A one-dimensional cluster A₂BC with contact forces

The real line holds two bosons A of mass 2, one particle B of mass 2 and one particle C of mass 1. H = Σpᵢ²/2mᵢ + Σgᵢⱼδ(xᵢ − xⱼ) over six pairs (ħ = 1), where g(AA) = 0, g(AB) = −4, g(AC) = −3 and g(BC) = −3. Is A₂BC stable, and where is the bottom E of its spectrum?

Decimal bounds, including those on the margin of stability, are rounded outwards (lower ones down, upper ones up). Percentages come from the printed bounds.

A pair of reduced mass μ has the cusp exp(−κ|x|), with κ = −μg: κ(AA) = 0 × 1 = 0, κ(AB) = 4 × 1 = 4, κ(AC) = 3 × 2/3 = 2 and κ(BC) = 3 × 2/3 = 2. So AB is bound at −½ × 4 × 4 = −8, AC is bound at −½ × 2 × 3 = −3 and BC is bound at −½ × 2 × 3 = −3.

Hall–Post: the internal kinetic energy is the sum of the pairs' relative ones with weights (mᵢ + mⱼ)/7, and each weight divides that pair's energy. That gives E ≥ −2 × 8/(4/7) − 2 × 3/(3/7) − 3/(3/7) = −49.

Barta: E is at least the least Hψ/ψ of any positive ψ. The product ψ of the six cusps cancels every δ, and decays in each gap at the rate a = Σκ of the pairs spanning it. With vᵢ = −∂ᵢ ln ψ/mᵢ, the six orderings up to reflection have
ordering | a | v | Hψ/ψ = −Σ½mv² | probability
AABC | 6, 12, 6 | −3, −3, 3, 6 | −9 − 9 − 9 − 18 = −45 | 5/32
AACB | 6, 12, 10 | −3, −3, 2, 5 | −9 − 9 − 2 − 25 = −45 | 3/32
ABAC | 6, 8, 6 | −3, −1, 1, 6 | −9 − 1 − 1 − 18 = −29 | 15/64
ABCA | 6, 8, 6 | −3, −1, 2, 3 | −9 − 1 − 2 − 9 = −21 | 15/64
ACAB | 6, 8, 10 | −3, −2, −1, 5 | −9 − 2 − 1 − 25 = −37 | 9/64
BAAC | 10, 8, 6 | −5, 1, 1, 6 | −25 − 1 − 1 − 18 = −45 | 9/64
The least value, in AABC, AACB and BAAC, proves E ≥ −45. The probabilities go as 1/Πa, and averaging gives E ≤ −69/2 = −34.5000.

The v need not be a gradient. Squaring ∂ᵢ + mᵢvᵢ proves E ≥ −max Σ½mv² whenever the separation speeds of two neighbours, before and after their exchange, add up to at least −2g: 0 for AA, 8 for AB, 6 for AC and 6 for BC. The optimum rounds to this, with v reversed and negated in mirror images.
ordering | v | Σ½mv²
AABC | −2.64, −2.64, 2.52, 5.54 | 35.6354
AACB | −2.65, −2.65, 1.54, 4.52 | 35.6612
ABAC | −3.73, −1.03, 1.81, 5.9 | 35.6549
ABCA | −4.1, −0.93, 2.07, 3.98 | 35.65775
ACAB | −3.47, −1.99, −0.18, 4.65 | 35.67585
BAAC | −4.43, 0.87, 0.87, 5.39 | 35.66475
In ABAC, for instance, AB has 2.7 + 5.3 = 8 with BAAC, BA has 2.84 + 5.16 = 8 with AABC and AC has 4.09 + 1.91 = 6 with ABCA. Hence E ≥ −35.67585.

For an upper bound, let the rate in a gap depend freely on the two groups that it separates: a = 6.8 for A–ABC, 9.5 for B–A₂C, 5.8 for C–A₂B, 11.4 for A₂–BC and 8.7 for AB–AC.
ordering | probability | v | Σ½mv² | contacts Σga
AABC | 0.1731 | −3.4, −2.3, 2.8, 5.8 | 41.51 | −45.6 − 17.4 = −63
AACB | 0.1057 | −3.4, −2.3, 1.9, 4.75 | 41.22 | −34.2 − 28.5 = −62.7
ABAC | 0.2268 | −3.4, −0.95, 1.45, 5.8 | 31.39 | −27.2 − 34.8 − 17.4 = −79.4
ABCA | 0.1935 | −3.4, −0.95, 1.9, 3.4 | 25.83 | −27.2 − 26.1 − 20.4 = −73.7
ACAB | 0.1385 | −3.4, −1.9, −0.4, 4.75 | 36.09 | −20.4 − 26.1 − 38 = −84.5
BAAC | 0.1624 | −4.75, 0.4, 1.45, 5.8 | 41.65 | −38 − 17.4 = −55.4
The unrounded entries give E ≤ −35.0834, and sums of 3, 8 and 24 such functions, with identical particles told apart and then symmetrized, give −35.1439, −35.2804 and −35.2972 (1.3 s).

Against E ≤ −35.2972, relative gaps are 39% for Hall–Post, 27% for Barta and 1.0% for the unrounded v, whose bound is −35.6571 (10 ms). Uncertified, the optimum's multipliers (and the trial state) give probability 0.213 (0.225) to ABAC, 0.192 (0.180) to AABC and 0.158 (0.178) to ABCA, the trial state's three likeliest orderings, while ⟨δ⟩ is 2.92 (3.15) for AA, 4.92 (4.85) for AB, 3.47 (3.45) for AC and 3.71 (3.68) for BC.

The same bound on the fragments gives thresholds of −18 for A + ABC, at least −17.1488 for C + A₂B, −11 for AB + AC, at least −6.8754 for B + A₂C and −3 for A₂ + BC. So A₂BC is stable, by at least 17.2972 and at most 17.6571, against A + ABC.